Weighted clusters for the spin-1/2 Heisenberg model in a field on the dice lattice with the diagonals of its squares, J = (1, 1, 1), h = 4

Spins 1/2 sit on the infinite dice lattice with the diagonals of its squares. Its 2D cell has three sites (A, B1, B2), and B1(1,0) is B1 shifted by (1,0) cells. Each cell's twelve bonds form three symmetry classes:
class 1, J₁ = 1: A–B1, A–B1(1,0), A–B1(0,1), A–B2, A–B2(0,1), A–B2(−1,1) (making a connected net)
class 2, J₂ = 1: B1–B2, B1–B2(−1,0), B1–B2(−1,1) (diagonals, making a connected net)
class 3, J₃ = 1: A–A(1,0), A–A(0,1), A–A(1,−1) (diagonals, making a connected net)
H = Σ J Sᵢ·Sⱼ − h Σ Sᶻᵢ counts each bond once, with h = 4 and ħ = 1. Bound the ground-state energy per site, e.

Bounds are rounded outwards (lower ones down, upper ones up), and the levels in the term-by-term sum down; a tiny safety margin can shift even round values. Gaps and percentages come from the printed numbers.

Let c₁, c₂, c₃ be the means of ⟨S·S⟩ over each class and m(A), m(B) those of ⟨Sᶻ⟩ over each letter's sites. Then e = 2c₁ + c₂ + c₃ − (4/3)m(A) − (8/3)m(B). Let each bond take the field (1/3)|J| from an A site and (2/3)|J| from a B site. One bond splits by its total Sᶻ, with levels −0.25 ± √(5/18), −0.25, 0.75 in class 1; −0.75, 0.25, −5/12, 11/12 in class 2; −0.75, 0.25, −1/12, 7/12 in class 3. Term by term, e ≥ −2 × 0.7771 − 2 × 0.75 = −3.0542.

Any state bounds e from above. These repeat a unit along the given cell vectors, perhaps with commuting or disjoint gates on top, so that interval arithmetic can evaluate them on the infinite lattice.
optimized unit | repeated by | e ≤
nine unentangled spins | (1,1) (1,−2) | −1.2268
nine spins with 36 commuting gates exp(−iθSᶻSᶻ), one a bond, in local axes | (1,1) (1,−2) | −1.2908
one 16-site and one 2-site cluster | (3,−3) (1,1) | −1.2750
one 16-site and one 2-site cluster joined by three 4-site and one 2-site gate | (3,−3) (1,1) | −1.2910

For Anderson's cluster bound, spread one cell's total couplings, 6 for c₁, 3 for c₂, 3 for c₃, −4 for m(A) and −8 for m(B), over the matching terms in a cluster, to make an operator W. Averaged over its symmetry copies, ⟨W⟩ = 3e in the ground state, so e ≥ λ/3 for its lowest eigenvalue λ. The weights can be tuned, and other terms added with weights that cancel over equivalent places, since neither changes that average. These are six of 50 clusters tried with tuned weights, each the best trade-off of bound and simplicity in its size range, except IV, picked as a weaker contrast:
I, a tetrahedron with two of its 16 neighbours: A, B1, B2, A(0,−1), A(−1,0), A(1,−1)
II, a triangle with five of its twelve neighbours: A, B1, B2, A(0,−1), A(−1,0), A(1,−1), A(1,0), A(−1,1)
III, a class-1 bond with eight of its twelve neighbours: A, B1, A(−1,0), A(0,−1), B2, B2(−1,1), A(1,−1), A(−1,1), A(1,0), A(0,1)
IV, B1 with its six neighbours and three further sites: B1, A, A(−1,0), A(0,−1), B2, B2(−1,0), B2(−1,1), A(1,−1), A(−1,1), A(−1,−1)
V, A with eleven of its twelve neighbours: A, B1, A(−1,0), A(0,−1), B2, B2(−1,1), A(1,−1), A(−1,1), B1(1,0), B1(0,1), A(1,0), A(0,1)
VI, A with its twelve neighbours: A, B1, B2, B1(1,0), B1(0,1), B2(0,1), B2(−1,1), A(1,0), A(−1,0), A(0,1), A(0,−1), A(1,−1), A(−1,1)

The table has certified lower bounds on e, with the number of free weights in brackets. The gap is from a row's best bound to the best trial state's energy, relative to that energy's magnitude, 1.2910.
cluster | sites | bonds by class | equal weights | tuned weights | added pair terms | added three-site terms | gap | seconds
I | 6 | 6+1+5 | −1.5529 | −1.3894 (3) | −1.3872 (7) | −1.3817 (12) | 7.0% | 0.4
II | 8 | 6+1+9 | −1.6642 | −1.3662 (9) | −1.3570 (27) | −1.3504 (86) | 4.6% | 1
III | 10 | 9+2+12 | −1.5998 | −1.3472 (14) | −1.3439 (48) | −1.3398 (213) | 3.8% | 16
IV | 10 | 12+3+9 | −1.5630 | −1.3615 (5) | −1.3601 (13) | −1.3598 (37) | 5.3% | 1
V | 12 | 15+4+12 | −1.5210 | −1.3417 (19) | −1.3401 (73) | not run | 3.8% | 6
VI | 13 | 18+6+12 | −1.4988 | −1.3393 (3) | −1.3387 (7) | not run | 3.7% | 3
On VI, tuned weights close 77% of the gap from −1.4988 and added pair terms 0.29%.

Number the sites of VI from 1 to 13. Each row's terms share its weight evenly.
for | terms | equal weight | mean in a ground state of that W | tuned weight
c₁ | 1–2, 1–3, 1–4, 1–5, 1–6, 1–7 | 2 | −0.296 | 2.417
c₁ | 2–9, 2–11, 3–11, 3–12, 4–8, 4–12, 5–10, 5–13, 6–8, 6–10, 7–9, 7–13 | 4 | 0.068 | 3.583
c₂ | 2–3, 2–7, 3–4, 4–6, 5–6, 5–7 | 3 | 0.237 | 3
c₃ | 1–8, 1–9, 1–10, 1–11, 1–12, 1–13 | 1.5 | −0.114 | 2.237
c₃ | 8–10, 8–12, 9–11, 9–13, 10–13, 11–12 | 1.5 | −0.334 | 0.763
m(A) | 1 | −4/7 | −0.438 | −1.602
m(A) | 8, 9, 10, 11, 12, 13 | −24/7 | 0.171 | −2.398
m(B) | 2, 3, 4, 5, 6, 7 | −8 | 0.485 | −8
Equal weights let m(A) be −0.438 on site 1 but 0.171 on the equivalent site 8. Tuning gives these two terms the weights −1.6 and −0.40, and both means become 0.080 in a mixture of the tuned W's lowest states. For total Sᶻ = 1/2, 3/2, 5/2, 7/2, 9/2, W's lowest levels are −3.9020, −3.9650, −4.0179, −4.0177, −4.0089, and no other sector goes below the least of them. With these rounded weights, interval Cholesky factorization proves W ≥ −4.0179, so e ≥ −1.3393.

That optimum still tells apart operators that the lattice makes equivalent. Added terms equalize the set below, the best of up to four tried, using one of the four further free weights.
added terms | mean beforehand | weight
SˣSˣ + SʸSʸ on 1–8, 1–9, 1–10, 1–11, 1–12, 1–13 | −0.115 | 0.078
SˣSˣ + SʸSʸ on 8–10, 8–12, 9–11, 9–13, 10–13, 11–12 | −0.149 | −0.078
The eight earlier weights are now 2.524, 3.476, 3, 2.228, 0.772, −1.679, −2.321, −8. With this rounding, W ≥ −4.0163, so e ≥ −1.3388, a gain of 0.0005. The table's −1.3387 comes from a separate certificate, with all seven free weights tuned to seven decimals.

The best lower bound is the table's entry for VI with added pair terms, whose certificate isn't printed. So −1.3387 ≤ e ≤ −1.2910, which is 0.0642 to 0.1119 below the unentangled state's −1.2268.
uncertified mean | optimum of cluster VI | best trial state | difference × coefficient in e
c₁ | 0.0061 | 0.0126 | 0.0130
c₂ | 0.2303 | 0.2427 | 0.0124
c₃ | −0.1890 | −0.1374 | 0.0516
m(A) | 0.0817 | 0.0910 | −0.0124
m(B) | 0.4812 | 0.4876 | −0.0171
The last column adds up to 0.0475, which differs from cluster VI's gap of 0.0477 owing to rounding.

Retuning cluster V, without added terms, at other values of h gives these bounds, beside some of its uncertified means:
h | e ≥ | m(A) | m(B)
1 | −0.7520 | 0.05 | 0.08
2 | −0.8511 | 0.08 | 0.16
3 | −1.0345 | 0.03 | 0.38
5 | −1.7103 | 0.16 | 0.49
6 | −2.1021 | 0.24 | 0.50
8 | −3.0001 | 0.50 | 0.50
Used as a trial state at another h, the original ground state has energy e + (−(1/3)m(A) − (2/3)m(B))(h − 4), which can't be below that row's bound. Since e ≤ −1.2910, h = 6 gives (1/3)m(A) + (2/3)m(B) ≤ (−2.1021 + 1.2910)/(−2) ≤ 0.406 and h = 3 gives (1/3)m(A) + (2/3)m(B) ≥ (−1.0345 + 1.2910)/1 ≥ 0.256.